# Decoupling the two spins with squares of Cholesky vectors: one B–H σ bond and two B–N π bonds of iminoborane with its B–N bond stretched to 1.45 Å

Iminoborane (BH₂N, SMILES B=N), with its B–N bond stretched from 1.24 to 1.45 Å. It lies along z. Bond lengths in Å: B–H3 1.14. We keep 6 electrons in 6 localized RHF/6-31G* orbitals, and freeze the other 8. Filled in the mean field: 1 = σ(B–H3), 2 = πx(B–N), 3 = πy(B–N). Empty: 4 = πx*(B–N), 5 = πy*(B–N), 6 = σ*(B–H3). The exchange integrals (pq|pq) listed below are rounded up, to keep the repulsion positive.

H = Σ h_pq E_pq + ½ Σ (pq|rs) (E_pq E_rs − δ_qr E_ps), where E_pq = a†_p↑ a_q↑ + a†_p↓ a_q↓. It is defined by these rounded integrals, in units of 10 millihartree, with h_pq = h_qp and (pq|rs) = (qp|rs) = (rs|pq). Any others are zero.
h11 = −235, h22 = −234, h33 = −234, h44 = −201, h55 = −201, h66 = −146, h16 = −12, h24 = 14, h35 = 14
(11|11) = 65, (11|22) = 26, (11|33) = 26, (11|44) = 39, (11|55) = 39, (11|66) = 62, (22|22) = 52, (22|33) = 48, (22|44) = 41, (22|55) = 39, (22|66) = 27, (33|33) = 52, (33|44) = 39, (33|55) = 41, (33|66) = 27, (44|44) = 45, (44|55) = 41, (44|66) = 39, (55|55) = 45, (55|66) = 39, (66|66) = 65
(12|12) = 1, (13|13) = 1, (14|14) = 4, (15|15) = 4, (16|16) = 15, (23|23) = 3, (24|24) = 12, (25|25) = 2, (26|26) = 1, (34|34) = 2, (35|35) = 12, (36|36) = 1, (45|45) = 2, (46|46) = 3, (56|56) = 3
(11|16) = −4, (11|24) = 8, (11|35) = 8, (22|16) = 4, (22|24) = −11, (22|35) = −9, (33|16) = 4, (33|24) = −9, (33|35) = −11, (44|16) = 7, (44|24) = 1, (55|16) = 7, (55|35) = 1, (66|16) = −7, (66|24) = 7, (66|35) = 7
(12|14) = 1, (12|46) = 1, (13|15) = 1, (13|56) = 1, (14|26) = 1, (14|46) = 3, (15|36) = 1, (15|56) = 3, (16|24) = 2, (16|35) = 2, (23|25) = −1, (23|34) = −1, (23|45) = 1, (24|35) = 9, (25|34) = 1, (26|46) = 1, (36|56) = 1

Proved bounds are rounded outwards, and the gaps between them come from the printed numbers. Means, estimates and other approximate numbers below are rounded one at a time, so a list of them can miss its exact total in the last digit, and one that shows as zero may just be small. The bounds and gains that are used to compare choices come from unrounded coefficients, so a proof with rounded ones can differ from them. Choices that are combined are tuned again together, so their gains do not simply add.

The aim is to bound the lowest energy E of 6 electrons from below. Every level has a state with three electrons of each spin. One spin then has 20 states, against 400 for both together. So the plan is to pay for the repulsion between opposite spins with squares, and to solve what is left for each spin exactly.

## A trial state

H is small enough to diagonalize numerically, so we use the ground state and its energy to choose a short trial state, allowing up to seven configurations and 26 determinants in all. For an upper bound, mix these configurations, where |2↑↑↓↓0⟩ means a†_1↑ a†_1↓ a†_2↑ a†_3↑ a†_4↓ a†_5↓ acting on the vacuum, and so on:
φ1 = |222000⟩
φ2 = |220020⟩ + |202200⟩
φ3 = |2↑↑↓↓0⟩ − |2↑↓↓↑0⟩ − |2↓↑↑↓0⟩ + |2↓↓↑↑0⟩
φ4 = |022002⟩
φ5 = |2↑0↓20⟩ − |2↓0↑20⟩ + |20↑2↓0⟩ − |20↓2↑0⟩
φ6 = |022200⟩ + |022020⟩
φ7 = |↑2↓0↑↓⟩ − |↑2↓0↓↑⟩ − |↓2↑0↑↓⟩ + |↓2↑0↓↑⟩ + |↑↓2↑0↓⟩ − |↑↓2↓0↑⟩ − |↓↑2↑0↓⟩ + |↓↑2↓0↑⟩
The determinant |222000⟩ has the energy −2·235 − 2·234 − 2·234 + 65 + 52 + 52 + 4·26 + 4·26 + 4·48 − 2·1 − 2·1 − 2·3 = −847. By the Slater–Condon rules, the lower triangle of ⟨φi|H + 847|φj⟩ is
φ1: 0
φ2: 24, 142
φ3: −34, −68, 362
φ4: 15, 0, 0, 186
φ5: 0, 72, −172, 0, 596
φ6: 8, 2, 0, 6, 0, 276
φ7: −12, 0, 12, 0, 0, 4, 908
Take ψ = 100 φ1 − 14 φ2 + 8 φ3 − 8 φ4 + 4 φ5 − 3 φ6 + φ7. Then ⟨ψ|H + 847|ψ⟩ = −80184 and ⟨ψ|ψ⟩ = 10802, so E ≤ −847 − 80184/10802 ≤ −854.42.

## The repulsion between the spins

For one spin, let δn1 be the occupation of orbital 1 less its value in φ1, let T12 = a†_1 a_2 + a†_2 a_1, and so on, and let X_pq be δn_p for p = q and T_pq for p < q. Then
H = −369 + H↑ + H↓ + C, with C = Σ (pq|rs) X_pq↑ X_rs↓.
Here H↑ has all the terms that act only on up electrons, along with the mean field of the down electrons in φ1, and likewise H↓. Eliminate δn6, since the δn add up to zero, and factorize C by Cholesky's method, each time taking the largest remaining diagonal element among the T that excite φ1. Stop at a limit of seven vectors. With the vectors rounded, and their weights lowered to keep the rest positive,
C = 14.9 L1↑ L1↓ + 11.6 L2↑ L2↓ + 5.3 L3↑ L3↓ + 3.9 L4↑ L4↓ + 3.9 L5↑ L5↓ + 1.9 L6↑ L6↓ + 1.5 L7↑ L7↓ + C′
L1 = T16 + 0.2 δn1 + 0.73 δn2 + 0.73 δn3 + 0.93 δn4 + 0.93 δn5 + 0.13 T24 + 0.13 T35
L2 = T24 + 0.05 δn1 − 1.65 δn2 − 1.48 δn3 − 0.66 δn4 − 0.75 δn5 + 0.01 T16 + 0.74 T35
L3 = T35 + 0.03 δn1 − 0.6 δn2 − 1.24 δn3 − 0.58 δn4 − 0.25 δn5 + 0.03 T24
L4 = T14 + 0.25 T12 + 0.25 T26 + 0.75 T46
L5 = T15 + 0.25 T13 + 0.25 T36 + 0.75 T56
L6 = T25 − 0.5 T23 + 0.5 T34
L7 = T34 − 0.34 T23 + 0.03 T25
Exact elimination shows that the matrix of C′ is positive too, so C′ is a sum of more such terms.

## The plain squares

The square (L↑ + L↓)² shows that L↑ L↓ ≥ −½ L↑² − ½ L↓². Using this for every term cancels the repulsion within each spin too, and leaves each spin the one-electron operator
F = −265.5 − 46 δn1 − 17.5 δn2 − 17.5 δn3 + 3 δn4 + 3 δn5 + 42 δn6 − 1.5 T16 − 5.5 T24 − 5.5 T35
Its lowest eigenvalue, rounded down and checked in exact arithmetic, gives Onsager's bound, E ≥ −369 − 2·268.3 = −905.6, which is about 51.18 below the upper bound. In φ1, each T_ia from a filled to an empty orbital has ⟨T_ia²⟩ = 1, so these squares have the mean Σ (ia|ia) = 4 + 4 + 15 + 12 + 2 + 1 + 2 + 12 + 1 = 53.

## Squares that nearly vanish

Let A be the anti-Hermitian partner of L, with a†_i a_a − a†_a a_i in place of each such T_ia, and no other terms. Then L + A annihilates φ1. For any w > 0 and any y,
w |L↑ + y A↑ + L↓/4w|² = ½ L↑ L↓ + w |L↑ + y A↑|² + L↓²/16w,
where |B|² = B†B, and the same square with the spins exchanged pays for the other half. The plain square has w = ¼ and y = 0. With y near 1, a larger w lowers φ1 less, but lowers the state that L excites more. Suppose that L has the weight K, and that the state excited by its first T lies Δ above φ1 in F. If nothing else mattered, the best values would be w = √(Δ² + K²)/4K and y = Δ/√(Δ² + K²), and would raise the bound by K + Δ − √(Δ² + K²).

That estimate takes each vector alone, and ignores all other states and terms. The last column is what each really adds to those above it, with every w and y tuned (computed, not proved).

| vector | K | Δ | estimated w | estimated gain | computed gain |
| --- | --- | --- | --- | --- | --- |
| L1 | 14.9 | 88 | 1.5 | 13.65 | 11.95 |
| L2 | 11.6 | 20.5 | 0.5 | 8.55 | 10.87 |
| L3 | 5.3 | 20.5 | 1.0 | 4.63 | 3.31 |
| L4 | 3.9 | 49 | 3.2 | 3.75 | 2.88 |
| L5 | 3.9 | 49 | 3.2 | 3.75 | 2.63 |
| L6 | 1.9 | 20.5 | 2.7 | 1.81 | 2.00 |
| L7 | 1.5 | 20.5 | 3.4 | 1.45 | 0.85 |

Treat L1, L2, L3, L4, L5, L6 and L7, and keep the plain squares for the rest. Each spin is then left with the matrix F − Σ K (w |L + y A|² + L²/16w − ½ L²). Rounding can spoil the best w and y, so for a proof we tune them three times, with different safety margins, and keep the best rounded set.
Tuning gives (w, y) = (0.63, 0.95) for L1, (w, y) = (0.28, 0.74) for L2, (w, y) = (0.31, 0.85) for L3, (w, y) = (0.68, 1.01) for L4, (w, y) = (0.63, 1.01) for L5, (w, y) = (1.03, 1) for L6 and (w, y) = (0.8, 1.1) for L7. With one spin's occupations written in a row, the lowest diagonal elements of its matrix are then about
111000: −248.2, 110100: −244.1, 101100: −242.4, 110010: −243.6, 101010: −244.6, 100110: −249.2, 010110: −232.4, 001110: −232.0
Its lowest eigenvector has a weight of about 0.59 on the mean field, and its lowest eigenvalue is at least −251.05. So E ≥ −369 − 2·251.05 = −871.1.

The lower bound is at most 16.68 below the upper bound. Evaluating each nonnegative part in ψ shows where that slack lies.

| part | slack |
| --- | --- |
| the squares for L1 | 1.32 |
| the squares for L2 | 2.52 |
| the squares for L3 | 1.43 |
| the squares for L4 | 0.65 |
| the squares for L5 | 0.70 |
| the squares for L6 | 0.63 |
| the squares for L7 | 0.38 |
| the plain squares for the rest of C | 2.80 |
| each spin's matrix, above its lowest eigenvalue | 6.24 |
| rounding of the total and of the rows above | 0.01 |

## Recentring

Each spin can now move away from the mean field without paying for the repulsion between the two spins' displacements. To make it pay, measure each X from a new centre x. Then
C = Σ (pq|rs) [(X↑ − x)_pq (X↓ − x)_rs + x_pq (X↑ + X↓ − x)_rs].
Treat the first term as before, with the same A, and give each spin its own linear term and half of the constant. The best centres are the means of the X in the lowest state, or mixture of states, that results.

In the present eigenvector, the largest means are about −0.22 for δn3, 0.71 for T24 and 0.75 for T35. A numerical search leads to the centres −0.01 for δn1, −0.08 for δn2, −0.09 for δn3, 0.08 for δn4, 0.09 for δn5, 0.01 for δn6, −0.02 for T16, 0.02 for T24 and −0.06 for T35.
Tuning gives (w, y) = (0.9, 0.92) for L1, (w, y) = (0.39, 0.57) for L2, (w, y) = (0.42, 0.74) for L3, (w, y) = (1.01, 1.01) for L4, (w, y) = (1.01, 1.02) for L5, (w, y) = (0.74, 1.23) for L6 and (w, y) = (0.62, 0.9) for L7. With one spin's occupations written in a row, the lowest diagonal elements of its matrix are then about
111000: −247.6, 110100: −239.6, 101100: −240.2, 110010: −242.6, 101010: −241.3, 100110: −245.3, 010110: −247.3, 001110: −247.3
Its lowest eigenvector has a weight of about 0.00 on the mean field, and its lowest eigenvalue is at least −247.61. So E ≥ −369 − 2·247.61 = −864.22.

The lower bound is at most 9.80 below the upper bound. Evaluating each nonnegative part in ψ shows where that slack lies.

| part | slack |
| --- | --- |
| the squares for L1 | 0.81 |
| the squares for L2 | 2.13 |
| the squares for L3 | 1.18 |
| the squares for L4 | 0.48 |
| the squares for L5 | 0.48 |
| the squares for L6 | 0.67 |
| the squares for L7 | 0.40 |
| the plain squares for the rest of C | 2.83 |
| each spin's matrix, above its lowest eigenvalue | 0.81 |
| rounding of the total and of the rows above | 0.01 |

## Result

So −864.22 ≤ E ≤ −854.42 is proved for this Hamiltonian. The window is 9.80 wide (about 98 millihartree), against the 7.42 by which the upper bound lies below the mean-field determinant. Diagonalizing in floating point gives E ≈ −854.87, which isn't part of the proof.

# The same method for 6 electrons in 6 orbitals of iminoborane with its B–N bond stretched to 2.60 Å

Iminoborane (BH₂N, SMILES B=N), with its B–N bond stretched from 1.24 to 2.60 Å. It lies along z. Bond lengths in Å: B–H3 1.14. We keep 6 electrons in 6 localized RHF/6-31G* orbitals, and freeze the other 8. Filled in the mean field: 1 = σ(B–H3), 2 = px(N), 3 = py(N). Empty: 4 = px(B), 5 = py(B), 6 = σ*(B–H3). The exchange integrals (pq|pq) listed below are rounded up, to keep the repulsion positive.

H = Σ h_pq E_pq + ½ Σ (pq|rs) (E_pq E_rs − δ_qr E_ps), where E_pq = a†_p↑ a_q↑ + a†_p↓ a_q↓. It is defined by these rounded integrals, in units of 10 millihartree, with h_pq = h_qp and (pq|rs) = (qp|rs) = (rs|pq). Any others are zero.
h11 = −202, h22 = −230, h33 = −230, h44 = −156, h55 = −156, h66 = −114, h16 = −3, h24 = 14, h35 = 14
(11|11) = 65, (11|22) = 17, (11|33) = 17, (11|44) = 41, (11|55) = 41, (11|66) = 60, (22|22) = 61, (22|33) = 55, (22|44) = 21, (22|55) = 21, (22|66) = 17, (33|33) = 61, (33|44) = 21, (33|55) = 21, (33|66) = 17, (44|44) = 47, (44|55) = 42, (44|66) = 41, (55|55) = 47, (55|66) = 41, (66|66) = 61
(14|14) = 4, (15|15) = 4, (16|16) = 14, (23|23) = 3, (24|24) = 3, (25|25) = 1, (34|34) = 1, (35|35) = 3, (45|45) = 3, (46|46) = 3, (56|56) = 3
(11|16) = −5, (11|24) = 3, (11|35) = 3, (22|16) = 2, (22|24) = −8, (22|35) = −7, (33|16) = 2, (33|24) = −7, (33|35) = −8, (44|16) = 7, (44|24) = 4, (44|35) = 3, (55|16) = 7, (55|24) = 3, (55|35) = 4, (66|16) = −6, (66|24) = 3, (66|35) = 3
(14|46) = 3, (15|56) = 3, (16|24) = 1, (16|35) = 1, (23|25) = −1, (23|34) = −1, (24|35) = 2

The aim is to bound the lowest energy E of 6 electrons from below. Every level has a state with three electrons of each spin. One spin then has 20 states, against 400 for both together.

## A trial state

H is small enough to diagonalize numerically, so we use the ground state and its energy to choose a short trial state, allowing up to seven configurations and 26 determinants in all. For an upper bound, mix these configurations, where |2↑2↓00⟩ means a†_1↑ a†_1↓ a†_2↑ a†_3↑ a†_3↓ a†_4↓ acting on the vacuum, and so on:
φ1 = |222000⟩
φ2 = |022002⟩
φ3 = |022200⟩ + |022020⟩
φ4 = |220020⟩ + |202200⟩
φ5 = |22↑0↓0⟩ − |22↓0↑0⟩ + |2↑2↓00⟩ − |2↓2↑00⟩
φ6 = |2↑↑↓↓0⟩ − |2↑↓↓↑0⟩ − |2↓↑↑↓0⟩ + |2↓↓↑↑0⟩
φ7 = |↑2↑0↓↓⟩ − 2|↑2↓0↑↓⟩ + |↑2↓0↓↑⟩ + |↓2↑0↑↓⟩ − 2|↓2↑0↓↑⟩ + |↓2↓0↑↑⟩ + |↑↑2↓0↓⟩ − 2|↑↓2↑0↓⟩ + |↑↓2↓0↑⟩ + |↓↑2↑0↓⟩ − 2|↓↑2↓0↑⟩ + |↓↓2↑0↑⟩
The determinant |222000⟩ has the energy −2·202 − 2·230 − 2·230 + 65 + 61 + 61 + 4·17 + 4·17 + 4·55 − 2·3 = −787. By the Slater–Condon rules, the lower triangle of ⟨φi|H + 787|φj⟩ is
φ1: 0
φ2: 14, 172
φ3: 8, 6, 202
φ4: 6, 0, 0, 180
φ5: −4, 0, 0, 44, 76
φ6: −8, 0, 0, −16, −68, 332
φ7: 12, 12, 0, 12, 60, −24, 2592
Take ψ = 200 φ1 − 16 φ2 − 7 φ3 − 11 φ4 + 22 φ5 + 9 φ6 − φ7. Then ⟨ψ|H + 787|ψ⟩ = −110494 and ⟨ψ|ψ⟩ = 42880, so E ≤ −787 − 110494/42880 ≤ −789.57.

## The repulsion between the spins

For one spin, let δn1 be the occupation of orbital 1 less its value in φ1, let T12 = a†_1 a_2 + a†_2 a_1, and so on, and let X_pq be δn_p for p = q and T_pq for p < q. Then
H = −365 + H↑ + H↓ + C, with C = Σ (pq|rs) X_pq↑ X_rs↓.
Eliminate δn6, since the δn add up to zero, and factorize C by Cholesky's method, each time taking the largest remaining diagonal element among the T that excite φ1. With the vectors rounded, and their weights lowered to keep the rest positive,
C = 13.9 L1↑ L1↓ + 3.9 L2↑ L2↓ + 3.9 L3↑ L3↓ + 2.9 L4↑ L4↓ + 1.6 L5↑ L5↓ + 0.9 L6↑ L6↓ + 0.9 L7↑ L7↓ + C′
L1 = T16 + 0.07 δn1 + 0.57 δn2 + 0.57 δn3 + 0.93 δn4 + 0.93 δn5 + 0.07 T24 + 0.07 T35
L2 = T14 + 0.75 T46
L3 = T15 + 0.75 T56
L4 = T24 − 0.02 δn1 − 3.94 δn2 − 3.6 δn3 + 0.03 δn4 − 0.31 δn5 + 0.01 T16 + 0.66 T35
L5 = T35 − 0.02 δn1 − 1.81 δn2 − 2.8 δn3 − 0.58 δn4 + 0.41 δn5 + 0.01 T24
L6 = T25 − T23
L7 = T34 − T23
Exact elimination shows that the matrix of C′ is positive too, so C′ is a sum of more such terms.

## The plain squares

The square (L↑ + L↓)² shows that L↑ L↓ ≥ −½ L↑² − ½ L↓². Using this for every term cancels the repulsion within each spin too, and leaves each spin the one-electron operator
F = −226 − 47.5 δn1 + 2 δn2 + 2 δn3 − 20.5 δn4 − 20.5 δn5 + 33.5 δn6 − 2.5 T16 − 7.5 T24 − 7.5 T35
Its lowest eigenvalue, rounded down and checked in exact arithmetic, gives Onsager's bound, E ≥ −365 − 2·275.62 = −916.24, which is about 126.67 below the upper bound. In φ1, each T_ia from a filled to an empty orbital has ⟨T_ia²⟩ = 1, so these squares have the mean Σ (ia|ia) = 4 + 4 + 14 + 3 + 1 + 1 + 3 = 30.

## Squares that nearly vanish

The last column is what each really adds to those above it, with every w and y tuned (computed, not proved).

| vector | K | Δ | estimated w | estimated gain | computed gain |
| --- | --- | --- | --- | --- | --- |
| L1 | 13.9 | 81 | 1.5 | 12.72 | 8.34 |
| L2 | 3.9 | 27 | 1.7 | 3.62 | 0.36 |
| L3 | 3.9 | 27 | 1.7 | 3.62 | 0.30 |
| L4 | 2.9 | −22.5 | no room | no room | 0.11 |
| L5 | 1.6 | −22.5 | no room | no room | 0.00 |
| L6 | 0.9 | −22.5 | no room | no room | 0.25 |
| L7 | 0.9 | −22.5 | no room | no room | 0.25 |

Treat L1, and keep the plain squares for the rest.
Tuning gives (w, y) = (0.38, 0.98) for L1. With one spin's occupations written in a row, the lowest diagonal elements of its matrix are then about
111000: −221.3, 110100: −243.9, 101100: −244.0, 110010: −244.0, 101010: −243.9, 100110: −266.8, 010110: −222.5, 001110: −222.5
Its lowest eigenvector has a weight of about 0.01 on the mean field, and its lowest eigenvalue is at least −271.45. So E ≥ −365 − 2·271.45 = −907.9.

The lower bound is at most 118.33 below the upper bound.

| part | slack |
| --- | --- |
| the squares for L1 | 2.83 |
| the plain squares for the rest of C | 21.16 |
| each spin's matrix, above its lowest eigenvalue | 94.34 |

## Recentring

Each spin can now move away from the mean field without paying for the repulsion between the two spins' displacements. To make it pay, measure each X from a new centre x.

In the present eigenvector, the largest means are about −0.92 for δn2, −0.92 for δn3 and 0.92 for δn4. With every vector treated, and the centres tuned to suit, going back to the plain square would lose about 2.38 for L2, 2.40 for L3, 2.68 for L4, 0.93 for L5, 0.32 for L6 and 0.36 for L7 (computed, not proved). So treat L2, L3, L4 and L5 too. For that choice, a numerical search leads to the centres −0.03 for δn1, −0.1 for δn2, −0.12 for δn3, 0.13 for δn4, 0.12 for δn5, −0.05 for T16, 0.08 for T24 and −0.02 for T35.
Tuning gives (w, y) = (0.6, 0.97) for L1, (w, y) = (0.54, 1) for L2, (w, y) = (0.49, 1) for L3, (w, y) = (0.26, 0.64) for L4 and (w, y) = (0.26, 0.77) for L5. With one spin's occupations written in a row, the lowest diagonal elements of its matrix are then about
111000: −219.3, 110100: −217.7, 101100: −218.5, 110010: −218.8, 101010: −217.9, 100110: −218.7, 010110: −216.0, 001110: −215.9
Its lowest eigenvector has a weight of about 0.52 on the mean field, and its lowest eigenvalue is at least −219.69. So E ≥ −365 − 2·219.69 = −804.38.

The lower bound is at most 14.81 below the upper bound.

| part | slack |
| --- | --- |
| the squares for L1 | 1.31 |
| the squares for L2 | 0.73 |
| the squares for L3 | 0.81 |
| the squares for L4 | 4.80 |
| the squares for L5 | 1.47 |
| the plain squares for the rest of C | 4.63 |
| each spin's matrix, above its lowest eigenvalue | 1.05 |
| rounding of the total and of the rows above | 0.01 |

## Result

So −804.38 ≤ E ≤ −789.57 is proved for this Hamiltonian. The window is 14.81 wide (about 148 millihartree), against the 2.57 by which the upper bound lies below the mean-field determinant. Diagonalizing in floating point gives E ≈ −789.78, which isn't part of the proof.

# The same method for 6 electrons in 6 orbitals of iminoborane with its B–N bond stretched to 3.15 Å

Iminoborane (BH₂N, SMILES B=N), with its B–N bond stretched from 1.24 to 3.15 Å. It lies along z. Bond lengths in Å: B–H3 1.14. We keep 6 electrons in 6 localized RHF/6-31G* orbitals, and freeze the other 8. Filled in the mean field: 1 = σ(B–H3), 2 = px(N), 3 = py(N). Empty: 4 = px(B), 5 = py(B), 6 = σ*(B–H3). The exchange integrals (pq|pq) listed below are rounded up, to keep the repulsion positive.

H = Σ h_pq E_pq + ½ Σ (pq|rs) (E_pq E_rs − δ_qr E_ps), where E_pq = a†_p↑ a_q↑ + a†_p↓ a_q↓. It is defined by these rounded integrals, in units of 10 millihartree, with h_pq = h_qp and (pq|rs) = (qp|rs) = (rs|pq). Any others are zero.
h11 = −187, h22 = −238, h33 = −238, h44 = −137, h55 = −137, h66 = −100, h16 = −1, h24 = 4, h35 = 4
(11|11) = 66, (11|22) = 13, (11|33) = 13, (11|44) = 41, (11|55) = 41, (11|66) = 60, (22|22) = 65, (22|33) = 58, (22|44) = 16, (22|55) = 16, (22|66) = 14, (33|33) = 65, (33|44) = 16, (33|55) = 16, (33|66) = 14, (44|44) = 48, (44|55) = 43, (44|66) = 42, (55|55) = 48, (55|66) = 42, (66|66) = 59
(14|14) = 4, (15|15) = 4, (16|16) = 14, (23|23) = 4, (24|24) = 1, (35|35) = 1, (45|45) = 3, (46|46) = 3, (56|56) = 3
(11|16) = −5, (11|24) = 1, (11|35) = 1, (22|16) = 2, (22|24) = −2, (22|35) = −2, (33|16) = 2, (33|24) = −2, (33|35) = −2, (44|16) = 7, (44|24) = 1, (44|35) = 1, (55|16) = 7, (55|24) = 1, (55|35) = 1, (66|16) = −6, (66|24) = 1, (66|35) = 1
(14|46) = 3, (15|56) = 3

The aim is to bound the lowest energy E of 6 electrons from below. Every level has a state with three electrons of each spin. One spin then has 20 states, against 400 for both together.

## A trial state

H is small enough to diagonalize numerically, so we use the ground state and its energy to choose a short trial state, allowing up to seven configurations and 26 determinants in all. For an upper bound, mix these configurations, where |↑2200↓⟩ means a†_1↑ a†_2↑ a†_2↓ a†_3↑ a†_3↓ a†_6↓ acting on the vacuum, and so on:
φ1 = |222000⟩
φ2 = |022002⟩
φ3 = |022200⟩ + |022020⟩
φ4 = |↑2200↓⟩ − |↓2200↑⟩
The determinant |222000⟩ has the energy −2·187 − 2·238 − 2·238 + 66 + 65 + 65 + 4·13 + 4·13 + 4·58 − 2·4 = −802. By the Slater–Condon rules, the lower triangle of ⟨φi|H + 802|φj⟩ is
φ1: 0
φ2: 14, 175
φ3: 8, 6, 214
φ4: 4, 2, 12, 198
Take ψ = 50 φ1 − 4 φ2 − 2 φ3 − φ4. Then ⟨ψ|H + 802|ψ⟩ = −3586 and ⟨ψ|ψ⟩ = 2526, so E ≤ −802 − 3586/2526 ≤ −803.41.

## The repulsion between the spins

For one spin, let δn1 be the occupation of orbital 1 less its value in φ1, let T12 = a†_1 a_2 + a†_2 a_1, and so on, and let X_pq be δn_p for p = q and T_pq for p < q. Then
H = −364 + H↑ + H↓ + C, with C = Σ (pq|rs) X_pq↑ X_rs↓.
Eliminate δn6, since the δn add up to zero, and factorize C by Cholesky's method, each time taking the largest remaining diagonal element among the T that excite φ1. With the vectors rounded, and their weights lowered to keep the rest positive,
C = 13.9 L1↑ L1↓ + 3.9 L2↑ L2↓ + 3.9 L3↑ L3↓ + 0.9 L4↑ L4↓ + 0.9 L5↑ L5↓ + C′
L1 = T16 + 0.07 δn1 + 0.57 δn2 + 0.57 δn3 + 0.93 δn4 + 0.93 δn5
L2 = T14 + 0.75 T46
L3 = T15 + 0.75 T56
L4 = T24 − 3 δn2 − 3 δn3
L5 = T35 − 3 δn2 − 3 δn3
Exact elimination shows that the matrix of C′ is positive too, so C′ is a sum of more such terms.

## The plain squares

The square (L↑ + L↓)² shows that L↑ L↓ ≥ −½ L↑² − ½ L↓². Using this for every term cancels the repulsion within each spin too, and leaves each spin the one-electron operator
F = −231 − 47 δn1 − δn2 − δn3 − 20.5 δn4 − 20.5 δn5 + 36.5 δn6 − 0.5 T16 − 1.5 T24 − 1.5 T35
Its lowest eigenvalue, rounded down and checked in exact arithmetic, gives Onsager's bound, E ≥ −364 − 2·270.24 = −904.48, which is about 101.07 below the upper bound. In φ1, each T_ia from a filled to an empty orbital has ⟨T_ia²⟩ = 1, so these squares have the mean Σ (ia|ia) = 4 + 4 + 14 + 1 + 1 = 24.

## Squares that nearly vanish

The last column is what each really adds to those above it, with every w and y tuned (computed, not proved).

| vector | K | Δ | estimated w | estimated gain | computed gain |
| --- | --- | --- | --- | --- | --- |
| L1 | 13.9 | 83.5 | 1.5 | 12.75 | 8.64 |
| L2 | 3.9 | 26.5 | 1.7 | 3.61 | 0.13 |
| L3 | 3.9 | 26.5 | 1.7 | 3.61 | 0.04 |
| L4 | 0.9 | −19.5 | no room | no room | 0.24 |
| L5 | 0.9 | −19.5 | no room | no room | 0.24 |

Treat L1, and keep the plain squares for the rest.
Tuning gives (w, y) = (0.4, 1) for L1. With one spin's occupations written in a row, the lowest diagonal elements of its matrix are then about
111000: −226.2, 110100: −245.8, 101100: −245.8, 110010: −245.8, 101010: −245.8, 100110: −265.6, 010110: −225.2, 001110: −225.2
Its lowest eigenvector has a weight of about 0.00 on the mean field, and its lowest eigenvalue is at least −265.92. So E ≥ −364 − 2·265.92 = −895.84.

The lower bound is at most 92.43 below the upper bound.

| part | slack |
| --- | --- |
| the squares for L1 | 2.51 |
| the plain squares for the rest of C | 9.49 |
| each spin's matrix, above its lowest eigenvalue | 80.42 |
| rounding of the total and of the rows above | 0.01 |

## Recentring

Each spin can now move away from the mean field without paying for the repulsion between the two spins' displacements. To make it pay, measure each X from a new centre x.

In the present eigenvector, the largest means are about −0.99 for δn2, −0.99 for δn3 and 0.99 for δn4. With every vector treated, and the centres tuned to suit, going back to the plain square would lose about 2.35 for L2, 2.35 for L3, 0.72 for L4 and 0.72 for L5 (computed, not proved). So treat L2, L3, L4 and L5 too. For that choice, a numerical search leads to the centres −0.04 for δn1, −0.08 for δn2, −0.08 for δn3, 0.1 for δn4, 0.1 for δn5, −0.07 for T16, −0.03 for T24 and −0.03 for T35.
Tuning gives (w, y) = (0.66, 1) for L1, (w, y) = (0.59, 0.97) for L2, (w, y) = (0.59, 0.97) for L3, (w, y) = (0.26, 0.81) for L4 and (w, y) = (0.26, 0.81) for L5. With one spin's occupations written in a row, the lowest diagonal elements of its matrix are then about
111000: −223.7, 110100: −222.9, 101100: −223.2, 110010: −223.2, 101010: −222.9, 100110: −223.7, 010110: −222.9, 001110: −222.9
Its lowest eigenvector has a weight of about 0.88 on the mean field, and its lowest eigenvalue is at least −223.78. So E ≥ −364 − 2·223.78 = −811.56.

The lower bound is at most 8.15 below the upper bound.

| part | slack |
| --- | --- |
| the squares for L1 | 1.08 |
| the squares for L2 | 0.57 |
| the squares for L3 | 0.57 |
| the squares for L4 | 0.81 |
| the squares for L5 | 0.81 |
| the plain squares for the rest of C | 3.59 |
| each spin's matrix, above its lowest eigenvalue | 0.71 |
| rounding of the total and of the rows above | 0.01 |

## Result

So −811.56 ≤ E ≤ −803.41 is proved for this Hamiltonian. The window is 8.15 wide (about 82 millihartree), against the 1.41 by which the upper bound lies below the mean-field determinant. Diagonalizing in floating point gives E ≈ −803.45, which isn't part of the proof.